Ground state of 15 particles with the logarithmic repulsion −ln r on an open cylinder

15 identical classical particles lie on the cylinder ρ = 1, 0 ≤ z ≤ 4 (ρ is the distance from the z axis). Each of the 105 pairs adds v = −ln r, with r the straight-line distance. Enclose the lowest energy E₀ over all configurations.

Bounds are rounded outwards (lower ones down, upper ones up). Gaps come from the printed bounds.

The tangent in r² at r = 3.27 gives v ≥ −0.68479 − 0.04676r² (rounded outwards). All points lie in a ball of squared radius 5, so Σ_pairs r² ≤ 1125, and E₀ ≥ −124.6. A regular 15-gon at ρ = 1 has the distances 0.416, 0.813, 1.176, 1.486, 1.732, 1.902, 1.989. Unrounded, they give v = 0.877, 0.206, −0.162, −0.396, −0.549, −0.643, −0.688, so E₀ ≤ −20.3.

The best of 600 numerical descents (point group C2v), with its particles grouped by place on the meridian, and with distances and energies from the unrounded positions:
particles | ρ | z | azimuths φ (°) | nearest r | Σv within
7 | 1 | 0 | 0 49 100 153 207 260 311 | 0.84 to 0.89 | −6.7952
1 | 1 | 2 | 180 | 2.056 | 0
7 | 1 | 4 | 0 49 100 153 207 260 311 | 0.84 to 0.89 | −6.7952
Pairs between rows add −6.2026 (1 with 2), −70.7362 (1 with 3), −6.2026 (2 with 3). The total, verified and rounded up, gives E₀ ≤ −96.731.

Let K(x, x′) = Σ_m K_m(s, s′) cos m(φ − φ′), s being the place on the meridian. If each K_m is a positive semidefinite form in a few functions of s, then Σ_ij K, with i = j included, is a sum of squares. Subtracting it and sharing the one-body terms among the pairs gives E₀ ≥ 105 min [v − 2K(x, x′) + W(x) + W(x′)] with W = −K(x, x)/14. With functions adapted to the trial configuration above, a semidefinite program picks K at sampled positions, and the minimum is then bounded rigorously on small cells that cover all positions. Its dual, the relaxed optimum, is a pair distribution that no configuration need have. The table gives its (uncertified) particle count and mean z in zones cut midway between the rows above. Gaps are relative to 15a|v′(a)| = 15.0, with a = 0.851 the median nearest distance.
functions for m = 0, 1, … | relaxed optimum | lower bound | gap | seconds
4 3 | 7.47 at 0.13, 0.07 at 2.04, 7.46 at 3.87 | −102.51 | 39% | 6.3
5 4 3 | 7.11 at 0.02, 0.82 at 2.05, 7.07 at 3.99 | −98.26 | 10% | 7.5
7 6 5 4 | 6.94 at ≈0, 1.12 at 2, 6.94 at 4 | −97.162 | 2.9% | 8.2
9 8 8 7 5 4 | 6.71 at ≈0, 1.58 at 2, 6.71 at 4 | −96.813 | 0.55% | 8.3
12 11 11 10 9 8 7 5 1 | 6.71 at ≈0, 1.58 at 2, 6.71 at 4 | −96.803 | 0.48% | 12

A harmonic costs nothing on a thin ring where its own sum vanishes. On the trial's first row of 7, the unrounded angles give Σ_ij cos m(φ − φ′) = 0.04, 0.002, 0.0002, 0.001, 0.03, 1.18, 45.57, 2.29 for m = 1 to 8. Of the best kernel's gap of 0.072 (with shares from unrounded values), 85% is the trial's Σ_ij K, led by m = 0 (83%). Passing from sampled positions to whole cells loses 3%, and the rest is pairs above the minimum.

The number n of particles with 1 < z < 3 is 1 in the trial and 1.58 in the best kernel's relaxed optimum. Once n is fixed, pairs with two, one or no particles there can have separate minima. For n = 1 a new kernel gives 14 × (−0.931512) + 91 × (−0.919748) ≥ −96.739. One more kernel is made for n = 0 and one for n = 2 to 15 together (55 s in all), and each n takes the best bound from any kernel, the earlier ones included:
n | E, at least
0 | −96.376
1 | −96.739
2 | −96.769
3 | −96.610
4 to 15 | −96.468
Bounds above −96.731 rule out all but n = 1 and 2 for a ground state. In all, −96.769 ≤ E₀ ≤ −96.731, a gap of 0.25% against the tangent's 186%.